What does it cost to align the spins of Bk⁶⁰⁺?

Bk⁶⁰⁺ (rubidium-like berkelium) has 37 electrons and a fixed nucleus, with H = Σᵢ(−½∇ᵢ² − 97/rᵢ) + W (continuum, nonrelativistic, atomic units), where W sums 1/rᵢⱼ over 666 pairs. Bound the lowest energy E(S) at total spin S = 1/2, 7/2, 11/2, 17/2, 23/2, 27/2, 29/2, 35/2 and 37/2, and compare it with the ground state's, E₀.

Bounds, including those on the percentage cost of full polarization, are rounded outwards (lower ones down, upper ones up). Gaps and percentages come from the printed numbers.

The Hartree–Fock determinant [Kr] 4d ²D gives E₀ ≤ −26186. A multiplet of spin S or more has a component with 37/2 + S electrons up and 37/2 − S down, which fill levels separately. Without W, shell n holds n² of each at −4704.5/n²:

S | up, by shell | down, by shell | Σ 1/(2n²) | E(S) ≥
1/2 | 1 + 4 + 9 + 5 | 1 + 4 + 9 + 4 | 105/32 | −30874
7/2 | 1 + 4 + 9 + 8 | 1 + 4 + 9 + 1 | 105/32 | −30874
11/2 | 1 + 4 + 9 + 10 | 1 + 4 + 8 | 469/144 | −30645
17/2 | 1 + 4 + 9 + 13 | 1 + 4 + 5 | 917/288 | −29959
23/2 | 1 + 4 + 9 + 16 | 1 + 4 + 2 | 28/9 | −29273
27/2 | 1 + 4 + 9 + 16 + 2 | 1 + 4 | 76/25 | −28604
29/2 | 1 + 4 + 9 + 16 + 3 | 1 + 3 | 587/200 | −27616
35/2 | 1 + 4 + 9 + 16 + 6 | 1 | 131/50 | −24652
37/2 | 1 + 4 + 9 + 16 + 7 | 0 | 107/50 | −20136

This already excludes S ≥ 35/2 for the ground state. Smearing the 37 electrons to Gaussians of width s lowers their repulsion, and their difference from a screening charge (charges q shaped like exp(−r²/a²)) has a positive Coulomb energy. Dropping that square gives Onsager's inequality W ≥ Σᵢu(rᵢ) − D, with u(r) = maxₛ[Σq erf(r/√(a² + s²))/r − 1/(√(2π)s)] and D = ΣΣqq′/√(π(a² + a′²)). That leaves independent electrons, whose lowest levels we add up. In −½∇² − 97/r + u with no condition on the spin, (q, a) = (1.6, 0.015), (5.9, 0.041), (17.2, 0.11), (12.2, 0.25) gives D ≤ 4491.84 and, per electron, the lower bounds 1s² −4283.76, 2s² −863.77, 2p⁶ −843.51, 3s² −312.93, 3p⁶ −303.13, 3d¹⁰ −284.85, 4s² −155.15, 4p⁶ −150.57, 4d −142.33, so E₀ ≥ −22005.31 − 4491.84 ≥ −26498.

Refitting the screening for each S, and taking a determinant of that spin, brackets each excitation energy:

S | determinant | E(S) ≤ | E(S) ≥ | E(S) − E₀
1/2 | [Kr] 4d | −26186 | −26498 | 0 to 312
7/2 | [Ar] 3d¹⁰ 4s² 4p³ 4d⁴ | −26163 | −26473 | 0 to 335
11/2 | [Ar] 3d⁹ 4s 4p³ 4d⁵ 4f | −26004 | −26307 | 0 to 494
17/2 | [Ar] 3d⁶ 4s 4p³ 4d⁵ 4f⁴ | −25552 | −25839 | 347 to 946
23/2 | [Ne] 3s² 3p⁴ 3d⁵ 4s 4p³ 4d⁵ 4f⁷ | −25058 | −25326 | 860 to 1440
27/2 | [Ne] 3s 3p³ 3d⁵ 4s 4p³ 4d⁵ 4f⁷ 5s 5p | −24619 | −24870 | 1316 to 1879
29/2 | 1s² 2s² 2p⁵ 3s 3p³ 3d⁵ 4s 4p³ 4d⁵ 4f⁷ 5s 5p² | −23847 | −24082 | 2104 to 2651
35/2 | 1s² 2s 2p³ 3s 3p³ 3d⁵ 4s 4p³ 4d⁵ 4f⁷ 5s 5p³ 5d² | −21450 | −21635 | 4551 to 5048
37/2 | 1s 2s 2p³ 3s 3p³ 3d⁵ 4s 4p³ 4d⁵ 4f⁷ 5s 5p³ 5d³ | −17172 | −17320 | 8866 to 9326

Here are the certificates for four of these rows. For S = 11/2, (q, a) = (1.6, 0.015), (6.1, 0.042), (15.8, 0.11), (13.3, 0.24) and D ≤ 4422.20 (the unrounded sum of self-energies near 68.1, 353, 905, 294 and cross terms near 247, 257, 99.9, 924, 376, 898). For S = 17/2, (q, a) = (1.7, 0.015), (6.8, 0.044), (14.2, 0.12), (14.2, 0.25) and D ≤ 4205.03 (the unrounded sum of self-energies near 76.9, 419, 670, 322 and cross terms near 281, 225, 109, 852, 429, 820). For S = 29/2, (q, a) = (2, 0.016), (6.7, 0.05), (11.5, 0.13), (16.6, 0.28) and D ≤ 3639.32 (the unrounded sum of self-energies near 99.7, 358, 406, 393 and cross terms near 288, 198, 134, 624, 441, 698). For S = 37/2, (q, a) = (1.8, 0.024), (5.8, 0.068), (16.3, 0.17), (13.1, 0.37) and D ≤ 2889.97 (the unrounded sum of self-energies near 53.9, 197, 623, 185 and cross terms near 163, 193, 71.8, 583, 228, 592). Lower bounds on the filled levels:

subshell | S = 11/2 | S = 17/2 | S = 29/2 | S = 37/2
1s | 1↑ 1↓ −4288.52 | 1↑ 1↓ −4299.18 | 1↑ 1↓ −4336.61 | 1↑ −4426.84
2s | 1↑ 1↓ −866.84 | 1↑ 1↓ −876.85 | 1↑ 1↓ −903.13 | 1↑ −946.88
2p | 3↑ 3↓ −846.87 | 3↑ 3↓ −857.33 | 3↑ 2↓ −885.97 | 3↑ −936.54
3s | 1↑ 1↓ −314.29 | 1↑ 1↓ −319.21 | 1↑ −332.92 | 1↑ −350.88
3p | 3↑ 3↓ −304.63 | 3↑ 3↓ −310.00 | 3↑ −324.76 | 3↑ −344.73
3d | 5↑ 4↓ −286.66 | 5↑ 1↓ −293.25 | 5↑ −310.13 | 5↑ −332.66
4s | 1↑ −155.64 | 1↑ −157.21 | 1↑ −162.77 | 1↑ −170.17
4p | 3↑ −151.09 | 3↑ −152.78 | 3↑ −158.69 | 3↑ −166.72
4d | 5↑ −142.90 | 5↑ −144.86 | 5↑ −151.42 | 5↑ −160.08
4f | 1↑ −132.81 | 4↑ −134.98 | 7↑ −142.27 | 7↑ −150.84
5s | empty | empty | 1↑ −95.90 | 1↑ −98.99
5p | empty | empty | 2↑ −93.76 | 3↑ −97.10
5d | empty | empty | empty | 3↑ −93.53

So E(11/2) ≥ −21884.46 − 4422.20 ≥ −26307, E(17/2) ≥ −21633.73 − 4205.03 ≥ −25839, E(29/2) ≥ −20442.43 − 3639.32 ≥ −24082 and E(37/2) ≥ −14429.20 − 2889.97 ≥ −17320. As −25839 > −26186, every ground state of Bk⁶⁰⁺ has S ≤ 15/2. S = 11/2 is not excluded: its determinant is 182 above the best one, but its gap is 303. Between neighbouring rows the bounds prove E(11/2) < E(17/2), E(17/2) < E(23/2), E(23/2) < E(27/2), E(27/2) < E(29/2), E(29/2) < E(35/2) and E(35/2) < E(37/2).

Each gap, split by evaluating the steps in the determinant, against its exchange energy X (uncertified):

S | gap | smearing loss | dropped square | the rest | X | gap/X
1/2 | 312 | 138 | 171 | 3 | 331 | 0.94
7/2 | 310 | 137 | 170 | 3 | 333 | 0.93
11/2 | 303 | 134 | 167 | 2 | 332 | 0.91
17/2 | 287 | 125 | 159 | 3 | 325 | 0.88
23/2 | 268 | 116 | 150 | 2 | 323 | 0.83
27/2 | 251 | 108 | 141 | 2 | 320 | 0.78
29/2 | 235 | 100 | 134 | 1 | 309 | 0.76
35/2 | 185 | 76 | 106 | 3 | 288 | 0.64
37/2 | 148 | 55 | 91 | 2 | 264 | 0.56

From S = 1/2 to 37/2 the antiparallel pairs, which no Fermi hole keeps apart, go from 342 to 0, and the smearing loss from 42% to 21% of X. Full polarization costs between 33.8% and 35.2% of the total binding energy.